Free energy of the three-level solid-on-solid model on the square lattice with third neighbours

The infinite square lattice with third neighbours has a site at each integer (x,y). Bonds join sites that differ by (1,0), (0,1), (2,0) or (0,2). Each site has a height h = 0 to 2, with steps gᵢⱼ = |hᵢ − hⱼ|, and eᵢ is 1 at either wall (h = 0 or 2) and 0 between them. The Boltzmann weight has a factor (3/4)^gᵢⱼ for each bond and (3/4)^eᵢ for each site. Z sums these weights on a box of N sites with free boundaries. Bound p = lim (ln Z)/N, which is −βf per site.

Bounds are rounded outwards (lower ones down, upper ones up). Gaps and percentages come from the printed numbers.

Give the states 0, 1, 2 independent probabilities (1/11, 9/11, 1/11) on every site. By Gibbs–Bogoliubov, p is at least any state's entropy plus its mean log weight, here 0.6002 + (160/121) ln(3/4) + (2/11) ln(3/4), so p ≥ 0.1674.

Order the sites by y, then x, and write the weight as a product of one factor W per site, which depends on that site and on a few earlier ones, its shield. Summing over the last site turns its W into a number R(shield), and so on backwards, so each site multiplies Z by between min R and max R. Moving a positive factor from some sites in one W to their translates in another leaves p unchanged, and can make R more even. Site 0 is the origin, and its shield is the first k of 1, 2, … = (−1,0), (−2,0), (0,−1), (0,−2), (1,−1), (2,−1), (2,−2), (1,−2), (3,−1). Shield states are listed up to reflecting the heights.

With nothing moved, only the sites that interact with site 0 matter.
W = (3/4)^(e₀ + g₀₁ + g₀₂ + g₀₃ + g₀₄). The 41 sums run from R(0022) = 2×0.2373 + 0.3164 = 0.7910 to R(1111) = 2×0.2373 + 1 ≈ 1.475.
Hence, rounding outwards, 0.7910 ≤ e^p ≤ 1.475, and −0.235 ≤ p ≤ 0.389.

At k = 4, move factors from 1 to 0; 2 to 0; 3 to 0 and 4 to 0.
W = (3/4)^(e₀ + g₀₁ + g₀₂ + g₀₃ + g₀₄) · (5/6)^(4e₀ − e₁ − e₂ − e₃ − e₄). The 41 sums run from R(0022) = 2×0.2373 + 0.6561 ≈ 1.131 to R(0000) = 0.750 + 0.656 + 0.075 = 1.481.
Hence, rounding outwards, 1.130 ≤ e^p ≤ 1.482, and 0.122 ≤ p ≤ 0.394.

Next, arbitrary moved factors are optimized for each side separately, the lower one by a local search. The upper bound is then the Markov entropy decomposition, which replaces the entropy per site by that of a site given its shield. Gaps are relative to Δ = p + 0.1160, the gain over uniformly random states, which is 0.300 at the midpoint of the best bounds.
k | shield states | p ≥ | p ≤ | gap/Δ | time
4 | 41 | 0.175 | 0.217 | 14% | 0.2 s
5 | 122 | 0.176 | 0.216 | 13% | 0.3 s
6 | 365 | 0.177 | 0.203 | 8.7% | 0.4 s
7 | 1,094 | 0.178 | 0.197 | 6.3% | 1 s
8 | 3,281 | 0.1804 | 0.1869 | 2.2% | 4 s
9 | 9,842 | 0.1806 | 0.1869 | 2.1% | 20 s

Adding (1,−2) at k = 8 divides the gap by 2.9, while adding (3,−1) at k = 9 removes 3.1% of it. The Bethe approximation, 0.1800, lies 0.20% of Δ below the best lower bound. At k = 6, the upper bound is 0.389 with nothing moved, 0.270 with one-site factors, 0.204 with pairs and 0.203 with triples, as with all factors.

The local distribution that attains the k = 9 upper bound has, uncertified, ⟨gᵢⱼ⟩ = 0.367 and ⟨eᵢ⟩ = 0.246, against 0.331 and 0.182 in the product state. With the weight (3/4)^(eᵢ) changed to w^(eᵢ), w = 3/5 gives p ≤ 0.1411 and w = 15/16 gives p ≤ 0.2552. As p is convex in ln w, with slope ⟨eᵢ⟩, chords to p ≥ 0.1806 prove 0.17 ≤ ⟨eᵢ⟩ ≤ 0.34, averaged over sites.